The mixture A₅BC in a one-dimensional trap, with contact forces

Five bosons A of mass 6, one particle B of mass 1 and one particle C of mass 1 move in ℝ, each with p²/2m + ½mx² (ħ = ω = 1). A pair at distance r has V = 0.5δ(r) for AA, V = 0.5δ(r) for AB, V = δ(r) for AC and V = 0.5δ(r) for BC. E is the ground-state energy.

Bounds, including those on the pairs' levels, are rounded outwards (lower ones down, upper ones up). The gap and its percentage come from the printed numbers.

The total mass is 30 + 1 + 1 = 32. Post's identity makes H − 1/2 a sum of pair terms ½wp² + ½kr² + V, with k = mm′/32 and w = (m + m′)²/(32mm′). For gδ(r) the lowest level is η√(wk), where 2Γ(¾ − η/2)/Γ(¼ − η/2) = −γ and γ = g/(w³k)^¼.
pair | number | k | w | √(wk) | γ | η | level ≥
AA | 10 | 9/8 | 1/8 | 0.3750 | 2.309 | 1.1226 | 0.4209
AB | 5 | 3/16 | 49/192 | 0.21875 | 2.11616 | 1.09925 | 0.2404
AC | 5 | 3/16 | 49/192 | 0.2188 | 4.232 | 1.2646 | 0.2766
BC | 1 | 1/32 | 1/8 | 0.06250 | 5.657 | 1.3172 | 0.0823
So E ≥ 0.5 + 10 × 0.4209 + 5 × 0.2404 + 5 × 0.2766 + 0.0823 = 7.3763.

The internal kinetic energy of A₅ can be reshared, since any normalized mix of pᵢ − P/N, pⱼ − P′/N′ and two species' relative momentum is conjugate to r, with P and P′ their total momenta. A share s from N bosons of total mass M gives like pairs w = 4s/M, and n unlike pairs √w = Σ√(s(N − 1)²/Mn) + √((M + M′)²/32MM′n). A gives 0.921 (was 15/16) to AA, 0.028 (was 1/32) to AB and 0.051 (was 1/32) to AC (20 ms to optimize).
pair | w, rounded down | √(wk) | γ | η | level ≥
AA | 0.921 × 2/15 ≥ 0.12280 | 0.3717 | 2.340 | 1.1261 | 0.4185
AB | [√(0.028 × 8/75) + √(961/4800)]² ≥ 0.25210 | 0.2174 | 2.1357 | 1.1017 | 0.2395
AC | [√(0.051 × 8/75) + √(961/4800)]² ≥ 0.27165 | 0.2257 | 4.039 | 1.2552 | 0.2832
BC | 1/8 ≥ 0.12500 | 0.06250 | 5.657 | 1.3172 | 0.0823
Now E ≥ 0.5 + 10 × 0.4185 + 5 × 0.2395 + 5 × 0.2832 + 0.0823 = 7.3808.

From above take exp(−½Σar²), with a = 0.51 for AA, 0.092 for AB, 0.062 for AC and −0.0083 for BC. A pair has ⟨r²⟩ = (1/2)R and ⟨δ⟩ = 1/√(πR), where R is its resistance in a network of conductances a. Modes within A have stiffness 5 × 0.51 + 1 × 0.092 + 1 × 0.062 = 2.704. Energies are rounded up.
pair | R | (1/4)a(1/m + 1/m′) | (1/4)kR | ⟨V⟩ | all such pairs
AA | 2/2.704 ≈ 0.7396 | 0.0425 | 0.2081 | 0.3281 | 5.7870
AB | (4/5)/2.704 + 1/0.45147 ≈ 2.5108 | 0.0269 | 0.1177 | 0.1781 | 1.6135
AC | (4/5)/2.704 + 1/0.30155 ≈ 3.612 | 0.0181 | 0.1694 | 0.2969 | 2.4220
BC | 1/0.1769 ≈ 5.653 | −0.0041 | 0.0442 | 0.1187 | 0.1588
With the centre of mass, E ≤ 10.4813.

So 7.3808 ≤ E ≤ 10.4813. The gap 3.1005 is 54% of the trial state's Σ|⟨V⟩| = 5.77, and resharing gained little. Gaussians of the unrounded widths overshoot the reshared levels by totals of 1.5921 for AA, 0.4070 for AB, 1.0095 for AC and 0.0861 for BC, leaving 0.0058 for the trial state's extra kinetic energy and rounding.

Changing only AB gives:
V for AB | A's share to AB | Post | reshared | upper
−0.5δ(r) | 0.268 | 3.782 | 4.255 | 7.987
0.25δ(r) | 0.016 | 7.166 | 7.175 | 10.004
δ(r) | 0.05 | 7.557 | 7.565 | 11.290